Pairing of 8 active electrons in shells of a circular disc: quasi-spin bounds

Above 14 frozen levels, the model keeps six levels at ε = 0, 1.2, 1.6, 2.6, 2.9, 4.6 (in model units), with room for 2, 2, 1, 2, 2, 2 time-reversed pairs. Of the 8 electrons, one in level 1 and one in level 6 stay unpaired (seniority 2), and their fixed energy 4.6 is left out. With p_j pairs in level j, and S₊ = Σ S_j₊ creating a pair in any state,
H = 2.4 p₂ + 3.2 p₃ + 5.2 p₄ + 5.8 p₅ + 9.2 p₆ − G S₊S₋, G = 0.8.
Bound the lowest energy E in this sector.

Bounds are rounded outwards (lower ones down, upper ones up), and the terms that go into them to the safe side. Gaps come from the printed numbers, unless stated otherwise.

Blocking leaves Ω = 1, 2, 1, 2, 2, 1 places for 3 pairs. The levels are quasi-spins 1/2, 1, 1/2, 1, 1, 1/2, with S_j₊S_j₋ = p_j(Ω_j − p_j + 1). The Fermi sea p = (1, 2, 0, 0, 0, 0) gives E ≤ 4.8 − 0.8·(1·1 + 2·1) = 2.4. The total quasi-spin is ≤ 9/2, so its Casimir gives S₊S₋ ≤ 3·7 = 21 and E ≥ 4.8 − 0.8·21 = −12. The state φ that attains 21 fills each level to 1/3, and has energy (1/3)·39.2 − 16.8 ≤ −3.73.

Cauchy–Schwarz. With weights w = 0.204, 0.266, 0.117, 0.181, 0.17, 0.062 of sum 1, S₊S₋ ≤ Σ S_j₊S_j₋/w_j, so H ≥ Σ f_j(p_j) with convex f_j:
f₁ = −(0.8/0.204) p(2 − p), increments −3.92
f₂ = 2.4 p − (0.8/0.266) p(3 − p), increments −3.62, 2.40
f₃ = 3.2 p − (0.8/0.117) p(2 − p), increments −3.64
f₄ = 5.2 p − (0.8/0.181) p(3 − p), increments −3.64, 5.20
f₅ = 5.8 p − (0.8/0.17) p(3 − p), increments −3.61, 5.80
f₆ = 9.2 p − (0.8/0.062) p(2 − p), increments −3.70
The 3 smallest increments end at −3.64 (next: −3.64) and give p = (1, 0, 0, 1, 0, 1), so E ≥ −3.922 + 0 + 0 − 3.64 + 0 − 3.704 ≥ −11.27.

Schur complement. The state φ draws 3 of 9 places without replacement, so its energy variance is (3·6/8)·[227.76/9 − (39.2/9)²] ≤ 14.256. Orthogonal to φ the quasi-spin is ≤ 7/2, so S₊S₋ ≤ 2·6 and H ≥ 4.8 − 0.8·12 = −4.8. With φ's energy rounded down, the lower root of (−3.734 − E)(−4.8 − E) = 14.256 gives E ≥ −8.09.

Two-level pieces. Write H as a sum of five pieces, each with one step of the spectrum and a share of G, so that E is at least the sum of their minima. With q pairs above level k, a piece is tridiagonal in q, for two quasi-spins that Perron–Frobenius makes maximal.
k | piece | quasi-spins | q | lowest ≥
1 | 2.4 q − 0.216 S₊S₋ | 1/2, 4 | 2 to 3 | 1.168
2 | 0.8 q − 0.128 S₊S₋ | 3/2, 3 | 0 to 3 | −1.390
3 | 2 q − 0.328 S₊S₋ | 2, 5/2 | 0 to 3 | −4.320
4 | 0.6 q − 0.072 S₊S₋ | 3, 3/2 | 0 to 3 | −1.141
5 | 3.4 q − 0.056 S₊S₋ | 4, 1/2 | 0 to 1 | −1.024
Piece 1 has diagonal (1.56, 3.312) and off-diagonal −0.216·(√18). Shifted by −1.168, its pivots are 0.392, 0.0016 > 0.
Piece 2 has diagonal (−0.384, −0.48, −0.064, 0.864) and off-diagonal −0.128·(√18, √40, 6). Shifted by 1.390, its pivots are 1.01, 0.617, 0.264, 0.016 > 0.
Piece 5 has diagonal (−1.008, 2.56) and off-diagonal −0.056·(√18). Shifted by 1.024, its pivots are 0.0160, 0.056 > 0.
Summing all five, E ≥ −6.71.

Barta. No off-diagonal element of H is positive, so E is at least the least local energy Hψ/ψ of any ψ > 0. With the amplitude Π x_j^p_j on each placement of the 3 pairs, Hψ/ψ = Σ 2ε_j p_j − G[3 + (Σ p_j/x_j)(Σ (Ω_j − p_j) x_j)]. For x = 1, 0.71, 0.61, 0.47, 0.44, 0.32, the five lowest of the 35 fillings p and the highest are
(1, 1, 1, 0, 0, 0): 5.6 − 0.8·(3 + 4.0478·2.85) ≥ −6.029
(1, 2, 0, 0, 0, 0): 4.8 − 0.8·(3 + 3.817·2.75) ≥ −5.998
(0, 0, 0, 1, 2, 0): 16.8 − 0.8·(3 + 6.6732·3.82) ≥ −5.994
(0, 0, 0, 2, 1, 0): 16.2 − 0.8·(3 + 6.5281·3.79) ≥ −5.994
(0, 0, 0, 0, 2, 1): 20.8 − 0.8·(3 + 7.6705·3.97) ≥ −5.962
(1, 1, 0, 0, 0, 1): 11.6 − 0.8·(3 + 5.5335·3.14) ≥ −4.701
So E ≥ −6.029.

The projected BCS state (S₁₊ + 0.7 S₂₊ + 0.62 S₃₊ + 0.46 S₄₊ + 0.43 S₅₊ + 0.3 S₆₊)³|blocked⟩/3! has a squared norm of about 3.24, the t³ coefficient of (1 + t) (1 + 0.49 t)² (1 + 0.3844 t) (1 + 0.2116 t)² (1 + 0.1849 t)² (1 + 0.09 t). It has ⟨p⟩ ≈ 0.658, 0.916, 0.389, 0.488, 0.435, 0.114 and, from unrounded values, Σ 2ε_j⟨p_j⟩ ≤ 9.55366 and ⟨S₊S₋⟩ ≥ 18.93039, so E ≤ 9.55366 − 0.8·18.93039 ≤ −5.5906. Barta's least and greatest local energies Hψ/ψ for a converged ψ > 0 (35 components, 20 ms) give −5.5946 ≤ E ≤ −5.5945, with ⟨p⟩ ≈ 0.661, 0.920, 0.387, 0.491, 0.430, 0.111. That upper bound is a gain of 7.9945 on the sea, of which this projected state misses 0.049%.

The column G = 0.8 gives the gap from each lower bound above to −5.5945, as a share of that gain. The other two use their own gains, and retuned, unrounded bounds.
method | G = 0.2 | G = 0.8 | G = 3.2 | time
Casimir | 675% | 80% | 16% | <1 ms
Cauchy–Schwarz | 289% | 71% | 39% | 40 ms
Schur | 662% | 31% | 0.36% | <1 ms
two-level pieces | 111% | 14% | 0.86% | 90 ms
Barta | 58% | 5.4% | 0.23% | 30 ms